N-representability conditions beyond T1 and T2: the valence electrons of the As atom

The As atom. We keep 5 electrons in 6 localized ROHF/def2-SVP orbitals of the doublet, and freeze the other 28. Filled in the mean field: 1 = s(As), 2 = px(As). Half filled: 3 = py(As). Empty: 4 = pz(As), 5 = outer px(As), 6 = outer dxy(As). Outer orbitals lie beyond the valence shells.

H = Σ h_pq E_pq + ½ Σ (pq|rs)(E_pq E_rs − δ_qr E_ps), where E_pq = a_p†a_q + b_p†b_q, and a and b annihilate up and down electrons. Our bounds are for this finite model, defined by these rounded integrals, with h_pq = h_qp, (pq|rs) = (qp|rs) = (rs|pq) and all others zero. All energies are in millihartree.
h11 = −2217, h22 = −1714, h33 = −1726, h44 = −1718, h55 = −1033, h66 = −1195, h25 = 299
(11|11) = 448, (11|22) = 394, (11|33) = 398, (11|44) = 395, (11|55) = 368, (11|66) = 415, (22|22) = 386, (22|33) = 344, (22|44) = 343, (22|55) = 354, (22|66) = 385, (33|33) = 392, (33|44) = 345, (33|55) = 321, (33|66) = 388, (44|44) = 389, (44|55) = 320, (44|66) = 352, (55|55) = 339, (55|66) = 352, (66|66) = 424
(12|12) = 85, (13|13) = 86, (14|14) = 84, (15|15) = 34, (16|16) = 41, (23|23) = 22, (24|24) = 22, (25|25) = 61, (26|26) = 65, (34|34) = 23, (35|35) = 9, (36|36) = 66, (45|45) = 9, (46|46) = 10, (56|56) = 16
(11|25) = −98, (22|25) = −76, (33|25) = −69, (44|25) = −68, (55|25) = −69, (66|25) = −80
(12|15) = −40, (12|36) = −65, (13|26) = −65, (13|56) = 20, (15|36) = 27, (16|23) = −30, (16|35) = 9, (23|35) = −5, (24|45) = −5, (26|56) = −17

We want a narrow window on the energy E of the lowest doublet. What should we reach for if even the three-index conditions T1 and T2 aren't enough? The variational 2-RDM (two-electron reduced density matrix) lower bound, or bootstrap, is a semidefinite program. Its unknowns are the one- and two-body moments (expectation values), and it minimizes ⟨H⟩ under conditions that the true state meets. The moments that it finds, the minimizer, need not be those of any state. They can be taken real, and averaged over spin rotations and the changes of orbitals' signs that leave H unchanged. For an open shell, averaging over rotations makes the program smaller but the bound weaker. We start with the sum rules ⟨N⟩ = 5, ⟨E_pq N⟩ = 5⟨E_pq⟩ and ⟨S²⟩ = ¾, and with ⟨O†O⟩ ≥ 0 for every O that removes two electrons (the P condition), adds two (Q) or moves one (G). Once we have added the three-index conditions, we set a target for the gap. At each step we try several further conditions, and keep the cheapest that meets the target, or else the cheapest that gains at least nine tenths as much as the best.

For orbital 1, say, n1 = E11, q1 = n1 − 1, S1 is its spin, and z1 and s1 project on zero and single occupation. A configuration lists the number of electrons in each orbital. The upper bound comes from a trial state, here the lowest doublet eigenvector, at −6018.264. Its main configurations, with their weights rounded down, are 202100 50.7%, 220100 47.1%, 111101 1.7%, 200120 0.07%, 012110 0.06%, 002102 0.04%. Numbers are computed in floating point unless they are called proved. Proved bounds are rounded outwards. Unproved energies and gains can be off by 1 in their last digit, as we round them so that they add up. Working uses the printed numbers, an expectation value given without working uses the unrounded moments, and a 0 may be a small number rounded.

P, Q and G give −6027.454, which leaves a gap of 9.190. We show a few of the moments, rounded, in units of 10⁻⁴. We mostly pick ones that differ a lot from the trial state's, or that a test below depends on.
moment | meaning | trial state | minimizer
q4 | excess electrons in pz(As) | 0 | −2128
s4 | pz(As) singly occupied | 10000 | 6741
z1 | s(As) empty | 18 | 130
S1·S2 | spin correlation of s(As) and px(As) | −86 | −134
S3·S4 | spin correlation of py(As) and pz(As) | −4 | 1373
E41² | a pair from s(As) to pz(As) | 0 | −956
E43² | a pair from py(As) to pz(As) | 0 | −1945
Against the trial state, the minimizer changes the terms of H that move no electrons by +10.40. Among the others, it saves most on moving a pair from s(As) to pz(As) (−8.03), then a pair from py(As) to pz(As) (−4.47), then a pair from px(As) to outer dxy(As) (−3.64).

Erdahl's T1 condition is ⟨O†O + OO†⟩ ≥ 0 for any sum O of products of three annihilators. The three-body terms cancel. T2 is like T1, but for products of a creator followed by two annihilators. The negative eigenvalues of the whole T1 matrix, over spin orbitals, add up to −5034 in those units, with most weight on products of the orbitals 234 (63%), 126 (7%), 136 (5%) and 244 (4%). Those of T2 add up to −13585, led by 3†34 (18%), 3†24 (8%), 2†34 (6%) and 4†23 (5%).

To find the numbered tests, we scan thousands of simple inequalities at the minimizer, and pick a few that it breaks, favouring short ones with a large estimated gain. For contrast, we sometimes add one that it meets.

(1) An odd number of electrons in px(As) leaves a net spin. With Y = q2 and T = 2 S1 + S2, Y + 2Tz is odd, so its square is at least 1, and averaging over rotations gives 3Y² + 4T² ≥ 3.
⟨Y²⟩ = ⟨1 − s2⟩ = 10000 − 1393 = 8607
⟨T²⟩ = ⟨3 s1 + ¾ s2 + 4 S1·S2⟩ = 3(32) + ¾(1393) + 4(−134) ≈ 605
⟨3Y² + 4T² − 3⟩ = 3(8607) + 4(605) − 30000 = −1759, which is impossible. The trial state gives 767.

(2) The spin of s(As) can't pair fully with px(As) and py(As) at once. They have spin j ≤ 1, and its product with a spin ½ is at least −(j + 1)/2. So S1·(S2 + S3) ≥ −s1.
⟨s1 + S1·S2 + S1·S3⟩ = 32 + (−134) + (−119) = −221, which is impossible. The trial state gives 2.

T2′ extends T2 by letting each of its two squares add its own single annihilators, on any of the same orbitals, to O.
Adding all of T1, which costs 2695, leaves 2.884. Adding all of T2′ as well, which costs 30201, leaves 0.415.

Step 1. Together they give −6018.679, which leaves a gap of 0.415. We set a target of 0.04.
moment | meaning | trial state | minimizer
S1·S4 | spin correlation of s(As) and pz(As) | 7 | 45
S2·S4 | spin correlation of px(As) and pz(As) | −5 | −66
S3·S4 | spin correlation of py(As) and pz(As) | −4 | −53
E21E63 | electrons from s(As) to px(As) and from py(As) to outer dxy(As) | 1672 | 1689
E31E62 | electrons from s(As) to py(As) and from px(As) to outer dxy(As) | 1636 | 1648
Against the trial state, the minimizer changes the terms of H that move no electrons by +0.12. Among the others, it saves most on moving two electrons from s(As) and py(As) to px(As) and outer dxy(As) (−0.24), then two electrons from s(As) and px(As) to py(As) and outer dxy(As) (−0.15), then two electrons from s(As) to px(As) and outer px(As) (−0.09).

(3) Let F be the part of H on s(As), pz(As) and outer dxy(As), with the mean field of electrons outside (1 in orbital 2, 1 in orbital 3), which makes h11 = −1510.5, h44 = −1052.5, h66 = −487.5, h14 = 0, h16 = 0 and h46 = 0.
Diagonalizing it for each number of electrons and spin that can occur there, and rounding down to eighths, shows that F is at least: (0, 0) 0, (1, ½) −1510.5, (2, 0) −2582, (2, 1) −2252, (3, ½) −2920.375, (3, 3/2) −2023.5, (4, 0) −2878, (4, 1) −2276, (5, ½) −1881.5, (6, 0) −462.
With X = n1 + n4 + n6 − 3 and T = S1 + S4 + S6, it follows that F ≥ L = −3144.75 − 23 X + 271 X² + 299 T². This is a subsystem constraint.
As plain numbers, the minimizer has ⟨F⟩ = −2901.68, ⟨X⟩ = −0.0023, ⟨X²⟩ = 0.0045 and ⟨T²⟩ = 0.8009, so ⟨F − L⟩ = −2901.68 + 3144.75 + 23(−0.0023) − 271(0.0045) − 299(0.8009) ≈ 2.33, so it holds. The trial state gives 6.68.

We can ask that a few orbitals have a positive reduced density matrix, with only the electron numbers and spins that the other orbitals can complete. Its higher moments are new unknowns, shared with any other condition on those orbitals. Three-positivity is ⟨O†O⟩ ≥ 0 for every O with terms of degree one and three, with the three-body moments as new unknowns.
A condition's cost is its number of Lagrange multipliers: one for an equation or inequality, and r(r + 1)/2 for each spin block with r rows, which makes 2034 for P, Q and G. Its least eigenvalue is that of its matrix at the current minimizer, in the moments' units, with a row for each distinct product of operators. Its gain is the rise in the bound when we add it and solve again. A density matrix has a row for each allowed state. Higher moments are chosen to make the least eigenvalue as large as possible, even where kept conditions share them.
To search for good orbitals for a type and size of condition, we find its least eigenvalue on up to 20 sets, and try those where it is lowest. Other candidates may just take the orbitals of a numbered test.
condition | cost | least eigenvalue | gain
density matrix of {1,4,6} | 104 | −0.44 | 0.045
density matrix of {1,2,3,4} | 846 | −0.15 | 0.134
density matrix of {1,2,4,6} | 846 | −0.13 | 0.068
density matrix of {1,3,4,6} | 846 | −0.13 | 0.093
density matrices of all triples | 2080 | −0.44 | 0.095
three-positivity on {1,2,4,5} | 5732 | −1.7 | 0.045
three-positivity on {1,2,3,4,6} | 21330 | −6.7 | 0.233
three-positivity on {1,2,4,5,6} | 21330 | −1.8 | 0.091
We keep three-positivity on {1,2,3,4,6}, and the gap falls to 0.182.

Step 2. The unit is now 10⁻⁵.
moment | meaning | trial state | minimizer
q3 | excess electrons in py(As) | 3632 | 4165
s4 | pz(As) singly occupied | 100000 | 99817
S2·S4 | spin correlation of px(As) and pz(As) | −45 | −164
E21E63 | electrons from s(As) to px(As) and from py(As) to outer dxy(As) | 16718 | 16770
E51E63 | electrons from s(As) to outer px(As) and from py(As) to outer dxy(As) | −2116 | −2381

The Brillouin conditions are ⟨[H, E_pq]⟩ = 0, which holds in any eigenstate.
condition | cost | least eigenvalue | gain
Brillouin conditions | 15 | – | 0.000
density matrix of {1,4,6} | 104 | −1.2 | 0.032
density matrix of {1,2,3,4} | 846 | −0.09 | 0.005
density matrix of {1,2,4,6} | 846 | −0.33 | 0.035
density matrix of {1,3,4,6} | 846 | −0.36 | 0.037
density matrix of {1,4,5,6} | 846 | −0.33 | 0.032
three-positivity on {1,2,4,5} | 5732 | −12 | 0.033
three-positivity on {1,2,3,4,5} | 21330 | −12 | 0.041
three-positivity on {1,2,4,5,6} | 21330 | −12 | 0.064
The last addition has cut the gain of the density matrix of {1,2,3,4} from 0.134 to 0.005. We keep three-positivity on {1,2,4,5,6}, and the gap falls to 0.118.

Step 3.
moment | meaning | trial state | minimizer
S1·S4 | spin correlation of s(As) and pz(As) | 66 | 163
S2·S4 | spin correlation of px(As) and pz(As) | −45 | −301
S3·S4 | spin correlation of py(As) and pz(As) | −39 | 34
E51E63 | electrons from s(As) to outer px(As) and from py(As) to outer dxy(As) | −2116 | −2361
E61E23 | electrons from s(As) to outer dxy(As) and from py(As) to px(As) | 220 | 264

condition | cost | least eigenvalue | gain
density matrix of {1,4,6} | 104 | −0.84 | 0.029
density matrix of {1,2,3,4} | 846 | −0.37 | 0.005
density matrix of {1,2,4,6} | 846 | −0.26 | 0.034
density matrix of {1,3,4,6} | 846 | −0.36 | 0.036
three-positivity on {1,3,5,6} | 5732 | −0.39 | 0.002
three-positivity on {1,2,3,4,5} | 21330 | −1.3 | 0.005
three-positivity on {1,2,3,5,6} | 21330 | −4.6 | 0.056
We keep three-positivity on {1,2,3,5,6}, and the gap falls to 0.062.

Step 4.
moment | meaning | trial state | minimizer
s4 | pz(As) singly occupied | 100000 | 99910
S1·S4 | spin correlation of s(As) and pz(As) | 66 | 128
S2·S4 | spin correlation of px(As) and pz(As) | −45 | −153
E63² | a pair from py(As) to outer dxy(As) | −312 | −374
E51E63 | electrons from s(As) to outer px(As) and from py(As) to outer dxy(As) | −2116 | −2243
Against the trial state, the minimizer changes the terms of H that move no electrons by +0.068. Among the others, it saves most on moving two electrons from s(As) and py(As) to outer px(As) and outer dxy(As) (−0.051), then a pair from py(As) to outer dxy(As) (−0.041), then two electrons from s(As) and py(As) to px(As) and outer dxy(As) (−0.032).

condition | cost | least eigenvalue | gain
density matrix of {1,4,6} | 104 | −0.46 | 0.031
density matrix of {1,2,4,6} | 846 | −0.13 | 0.035
density matrix of {1,3,4,6} | 846 | −0.16 | 0.035
density matrix of {2,3,4,5} | 846 | −0.16 | 0.003
three-positivity on {2,3,4,5} | 5732 | 0 | 0.001
three-positivity on {1,2,3,4,5} | 21330 | −0.29 | 0.004
three-positivity on {2,3,4,5,6} | 21330 | −0.06 | 0.001
We keep the density matrix of {1,4,6}, and the gap falls to 0.031.

These four additions cost 64094, and meet the target. Leaving out each addition in turn would lose 0.250, 0.039, 0.058 and 0.031. With our additions but without T2′, the gap would be 0.035. For the member of the multiplet with Sz = S, which S₊ annihilates, instead of the average over rotations, P, Q, G, T1 and T2′ alone would leave 0.028.

For the conditions that we kept, the Lagrange multipliers write H as a constant plus terms with nonnegative expectation values (a sum-of-squares certificate, too long to print). Rounding them and the trial state, checking in exact arithmetic and rounding the result outwards proves −6018.295 ≤ E ≤ −6018.263.
Evaluating the certificate in the trial state shows where the remaining gap is, rounded so as to add up: 0.003 in all of T2′, 0.020 in three-positivity on {1,2,3,4,6}, 0.001 in three-positivity on {1,2,4,5,6}, 0.006 in three-positivity on {1,2,3,5,6} and 0.001 in the density matrix of {1,4,6}. The other conditions have under 0.001 each.